The order of the low levels of B₃¹³⁺ (isosceles triangle with apex angle 90°, R = 0.6 bohr)

Two electrons move in the continuum around fixed nuclei: B(1) and B(3) are each a distance R from B(2), at an angle of 90°, where R = 0.6. In atomic units Ĥ = h₁ + h₂ + 1/r₁₂, with h = −∇²/2 − 5/r_B(1) − 5/r_B(2) − 5/r_B(3). Energies omit the nuclear repulsion, 2·25/0.6 + 25/0.8485 ≈ 112.80. The point group is C2v, with B(1) at (0, 0.42, −0.14), B(2) at (0, 0, 0.28) and B(3) at (0, −0.42, −0.14). Levels are numbered 1¹A₁, 2¹A₁, … in each sector. How much of their order can be proved?

Bounds are rounded outwards (lower ones down, upper ones up). Gaps come from the printed numbers.

The states of h below −5.7 are counted by the eigenvalues above 1 of its Birman–Schwinger kernel. Expanding that in 1950 Sturmians, with a bound on the rest, shows that eigenvalue number 29 is at most 0.968, so there are only 28: 12×a₁ + 7×b₂ + 6×b₁ + 3×a₂. Gaussian orbitals |i⟩ approximate those, and 2×b₁ + 5×a₁ + 3×b₂ + a₂ more allow for correlation. Bounds on their residuals prove h ≥ Σ eᵢ|i⟩⟨i| − 5.7(1 − P), where P projects on all 39. These are the main ones used below, with their radius about the centre of charge, their mean inverse distance from each kind of centre (which shows where they sit) and their e:

orbital | √⟨r²⟩ | ⟨1/r_B(1)⟩ | ⟨1/r_B(2)⟩ | e
1a₁ | 0.405 | 2.33 | 3.85 | −31.155
1b₂ | 0.526 | 3.34 | 1.74 | −25.662
2a₁ | 0.508 | 2.55 | 3.50 | −23.615
1b₁ | 0.631 | 1.57 | 1.85 | −16.425
3a₁ | 0.71 | 1.79 | 1.66 | −14.669
4a₁ | 0.88 | 1.40 | 1.35 | −12.877

Without repulsion a configuration has its bare energy, the sum of its e. A state with an electron outside P is only known to lie above −31.155 − 5.7 = −36.855, a ceiling on every bound from these orbitals. Bazley's projection restores part of the repulsion: by Cauchy–Schwarz, 1/r₁₂ is at least the operator that is (Q r₁₂ Q)⁻¹ on a set Q of configurations and 0 elsewhere, so that replacement lowers every level. Here Q holds all 1521 products, and the true Ĥ in the same space gives upper bounds (32 s). Each gap is relative to the level's distance below the one-electron ion at −31.138.

level | leading configuration (uncertified) | its bare energy | lower | upper | gap
1¹A₁ | (1a₁)² 99% | −31.155 − 31.155 = −62.310 | −59.961 | −59.799 | 0.57%
1³B₂ | 1a₁ 1b₂ over 99% | −31.155 − 25.662 = −56.817 | −55.327 | −55.262 | 0.27%
1¹B₂ | 1a₁ 1b₂ 98% | −31.155 − 25.662 = −56.817 | −54.529 | −54.347 | 0.78%
1³A₁ | 1a₁ 2a₁ over 99% | −31.155 − 23.615 = −54.770 | −53.151 | −53.083 | 0.31%
2¹A₁ | 1a₁ 2a₁ 94% | −31.155 − 23.615 = −54.770 | −52.298 | −52.043 | 1.2%
3¹A₁ | (1b₂)² 92% | −25.662 − 25.662 = −51.324 | −49.165 | −48.910 | 1.4%
2³B₂ | 1b₂ 2a₁ over 99% | −25.662 − 23.615 = −49.277 | −47.875 | −47.800 | 0.45%
2¹B₂ | 1b₂ 2a₁ 97% | −25.662 − 23.615 = −49.277 | −46.978 | −46.705 | 1.8%
1³B₁ | 1a₁ 1b₁ over 99% | −31.155 − 16.425 = −47.580 | −46.062 | −46.012 | 0.34%
1¹B₁ | 1a₁ 1b₁ 99% | −31.155 − 16.425 = −47.580 | −45.792 | −45.674 | 0.81%
4¹A₁ | (2a₁)² 96% | −23.615 − 23.615 = −47.230 | −45.216 | −44.986 | 1.7%
2³A₁ | 1a₁ 3a₁ over 99% | −31.155 − 14.669 = −45.824 | −44.376 | −44.319 | 0.43%
5¹A₁ | 1a₁ 3a₁ 98% | −31.155 − 14.669 = −45.824 | −44.145 | −44.007 | 1.1%
3³A₁ | 1a₁ 4a₁ over 99% | −31.155 − 12.877 = −44.032 | −42.822 | −42.782 | 0.34%

The same calculation puts every other level at −42.763 or above, so exactly 8·1 + 6·3 = 26 states lie lower, counting each level's spin and spatial degeneracy. The proved order is 1¹A₁ < 1³B₂ < 1¹B₂ < 1³A₁ < 2¹A₁ < 3¹A₁ < 2³B₂ < 2¹B₂ < 1³B₁ < 1¹B₁ < 4¹A₁ < 2³A₁ < 5¹A₁ < 3³A₁.

Separate Temple–Lehmann bounds with correlated Gaussians narrow 1¹A₁ to [−59.805798, −59.805648], 1³B₂ to [−55.264300, −55.264194], 1¹B₂ to [−54.355231, −54.355024], 2¹A₁ to [−52.05622, −52.05554] and 3¹A₁ to [−48.9231, −48.9217].

Where one configuration makes up at least half of both a triplet and a singlet of the same symmetry, the best of these enclosures test Hund's rule. The means are those of the pure configuration in each spin:

configuration | levels | ⟨r₁₂⟩ | ⟨1/r₁₂⟩ | singlet − triplet | lower level
1a₁ 1b₂ | 1³B₂, 1¹B₂ | 0.737, 0.517 | 1.52, 2.56 | [0.908963, 0.909276] | triplet
1a₁ 2a₁ | 1³A₁, 2¹A₁ | 0.678, 0.503 | 1.66, 2.90 | [1.02678, 1.09546] | triplet
1b₂ 2a₁ | 2³B₂, 2¹B₂ | 0.792, 0.558 | 1.43, 2.57 | [0.822, 1.170] | triplet
1a₁ 1b₁ | 1³B₁, 1¹B₁ | 0.737, 0.651 | 1.57, 1.96 | [0.220, 0.388] | triplet
1a₁ 3a₁ | 2³A₁, 5¹A₁ | 0.772, 0.734 | 1.51, 1.85 | [0.174, 0.369] | triplet